The zero-point energy of springs on a graph of six sites and seven bonds

Each site has a position x and a momentum p = −i∂/∂x. Enclose the lowest eigenvalue E₀ of
  (a) 2H = Σ pᵢ² + 4x₁² + 2x₂² + 2x₃² + 3x₄² + 4x₅² + 3x₆² + 4(x₁ − x₂)² + 4(x₁ − x₃)² + (x₂ − x₄)² + (x₂ − x₅)² + (x₃ − x₄)² + (x₃ − x₅)² + 4(x₅ − x₆)²
  (b) 2H = Σ pᵢ² + 3x₁² + x₂² + x₃² + x₄² + 2x₅² + x₆² + 3(x₁ − x₂)² + 3(x₁ − x₃)² + 3(x₂ − x₄)² + (x₂ − x₅)² + 3(x₃ − x₄)² + (x₃ − x₅)² + (x₅ − x₆)²

Bounds are rounded outwards (lower ones down, upper ones up), and the rounded matrix W has its diagonal lowered where the proof needs it. Percentages come from the rounded numbers as printed.

(a) The potential is xᵀKx/2, with K = [[12, −4, −4, 0, 0, 0], [−4, 8, 0, −1, −1, 0], [−4, 0, 8, −1, −1, 0], [0, −1, −1, 5, 0, 0], [0, −1, −1, 0, 10, −4], [0, 0, 0, 0, −4, 7]]. Dropping the springs gives E₀ ≥ 2 + √2 + √3 ≥ 5.1462, and a product of Gaussians gives E₀ ≤ ½Σ√Kᵢᵢ = 2√2 + √3 + √5/2 + √7/2 + √10/2 ≤ 8.5826. The exact answer is ½ tr √K, so let W be a rounded, symmetric √K. With A = ∇ + Wx and R = K − W², 2H = A†·A + ΣWᵢᵢ + xᵀRx. If R is diagonally dominant then R ⪰ 0, and ½ tr W is a lower bound. The energy of the state exp(−xᵀWx/2) exceeds that by ¼ tr(RW⁻¹), which is at most (tr R)/(4w) if W ⪰ w > 0.

Keeping only the diagonal and the bonds, take W = [[3.2, −0.7, −0.7, 0, 0, 0], [−0.7, 2.5, 0, −0.2, −0.2, 0], [−0.7, 0, 2.5, −0.2, −0.2, 0], [0, −0.2, −0.2, 2, 0, 0], [0, −0.2, −0.2, 0, 2.9, −0.7], [0, 0, 0, 0, −0.7, 2.4]].
Then R = [[0.78, −0.01, −0.01, −0.28, −0.28, 0], [−0.01, 1.18, −0.57, −0.1, 0.08, −0.14], [−0.01, −0.57, 1.18, −0.1, 0.08, −0.14], [−0.28, −0.1, −0.1, 0.92, −0.08, 0], [−0.28, 0.08, 0.08, −0.08, 1.02, −0.29], [0, −0.14, −0.14, 0, −0.29, 0.75]], whose diagonal dominates by 0.2, 0.28, 0.28, 0.36, 0.21, 0.18. So E₀ ≥ 7.75. Gershgorin's discs give w = 1.4, and E₀ ≤ 7.75 + 5.83/(4·1.4) = 4923/560 ≤ 8.7911, which does not improve on the earlier upper bound.

Take W = [[3.2, −0.65, −0.65, −0.05, −0.05, 0], [−0.65, 2.6, −0.1, −0.2, −0.2, −0.05], [−0.65, −0.1, 2.6, −0.2, −0.2, −0.05], [−0.05, −0.2, −0.2, 2.1, 0, 0], [−0.05, −0.2, −0.2, 0, 2.95, −0.7], [0, −0.05, −0.05, 0, −0.7, 2.4]].
Then R = [[0.91, −0.315, −0.315, 0.005, 0.0475, −0.1], [−0.315, 0.725, 0.015, −0.1125, 0.0225, 0.105], [−0.315, 0.015, 0.725, −0.1125, 0.0225, 0.105], [0.005, −0.1125, −0.1125, 0.5075, −0.0825, −0.02], [0.0475, 0.0225, 0.0225, −0.0825, 0.725, −0.275], [−0.1, 0.105, 0.105, −0.02, −0.275, 0.745]], whose diagonal dominates by 0.1275, 0.155, 0.155, 0.175, 0.275, 0.14. So E₀ ≥ 7.925. Gershgorin's discs give w = 1.4, and E₀ ≤ 7.925 + 4.3375/(4·1.4) ≤ 8.6996, which does not improve on the earlier upper bound.

Hence 7.925 ≤ E₀ ≤ 8.5826, a gap of 19% of the upper bound on what the springs add (8.5826 − 5.1462 = 3.4364). Numerically (uncertified) E₀ ≈ 8.3110, so the lower bound has 59% of the slack.

(b) Now K = [[9, −3, −3, 0, 0, 0], [−3, 8, 0, −3, −1, 0], [−3, 0, 8, −3, −1, 0], [0, −3, −3, 7, 0, 0], [0, −1, −1, 0, 5, −1], [0, 0, 0, 0, −1, 2]]. Without springs, E₀ ≥ 2 + √2/2 + √3/2 ≥ 3.5731, and a product of Gaussians gives E₀ ≤ ½Σ√Kᵢᵢ = 3/2 + 5√2/2 + √5/2 + √7/2 ≤ 7.4765.

Keeping only the diagonal and the bonds, take W = [[2.6, −0.6, −0.6, 0, 0, 0], [−0.6, 2.4, 0, −0.6, −0.2, 0], [−0.6, 0, 2.4, −0.6, −0.2, 0], [0, −0.6, −0.6, 2.2, 0, 0], [0, −0.2, −0.2, 0, 2, −0.3], [0, 0, 0, 0, −0.3, 1.3]].
Then R = [[1.52, 0, 0, −0.72, −0.24, 0], [0, 1.48, −0.76, −0.24, −0.12, −0.06], [0, −0.76, 1.48, −0.24, −0.12, −0.06], [−0.72, −0.24, −0.24, 1.44, −0.24, 0], [−0.24, −0.12, −0.12, −0.24, 0.83, −0.01], [0, −0.06, −0.06, 0, −0.01, 0.22]], whose diagonal dominates by 0.56, 0.3, 0.3, 0, 0.1, 0.09. So E₀ ≥ 6.45. Gershgorin's discs give w = 1, and E₀ ≤ 6.45 + 6.97/(4·1) = 8.1925, which does not improve on the earlier upper bound.

Take W = [[2.82, −0.56, −0.56, −0.12, −0.06, 0], [−0.56, 2.64, −0.14, −0.62, −0.22, −0.02], [−0.56, −0.14, 2.64, −0.62, −0.22, −0.02], [−0.12, −0.62, −0.62, 2.46, −0.06, −0.02], [−0.06, −0.22, −0.22, −0.06, 2.14, −0.28], [0, −0.02, −0.02, −0.02, −0.28, 1.34]].
Then R = [[0.4024, −0.1084, −0.1084, −0.0644, 0.044, −0.0416], [−0.1084, 0.264, −0.0076, −0.0056, −0.0556, 0.0028], [−0.1084, −0.0076, 0.264, −0.0056, −0.0556, 0.0028], [−0.0644, −0.0056, −0.0056, 0.1612, −0.0096, 0.0344], [0.044, −0.0556, −0.0556, −0.0096, 0.238, −0.0356], [−0.0416, 0.0028, 0.0028, 0.0344, −0.0356, 0.1248]], whose diagonal dominates by 0.0356, 0.084, 0.084, 0.0416, 0.0376, 0.0076. So E₀ ≥ 7.02. Gershgorin's discs give w = 1, and E₀ ≤ 7.02 + 1.4544/(4·1) = 7.3836.

Hence 7.02 ≤ E₀ ≤ 7.3836, a gap of 9.5% of the upper bound on what the springs add (7.3836 − 3.5731 = 3.8105). Numerically E₀ ≈ 7.1700, so the upper bound has 59% of the slack.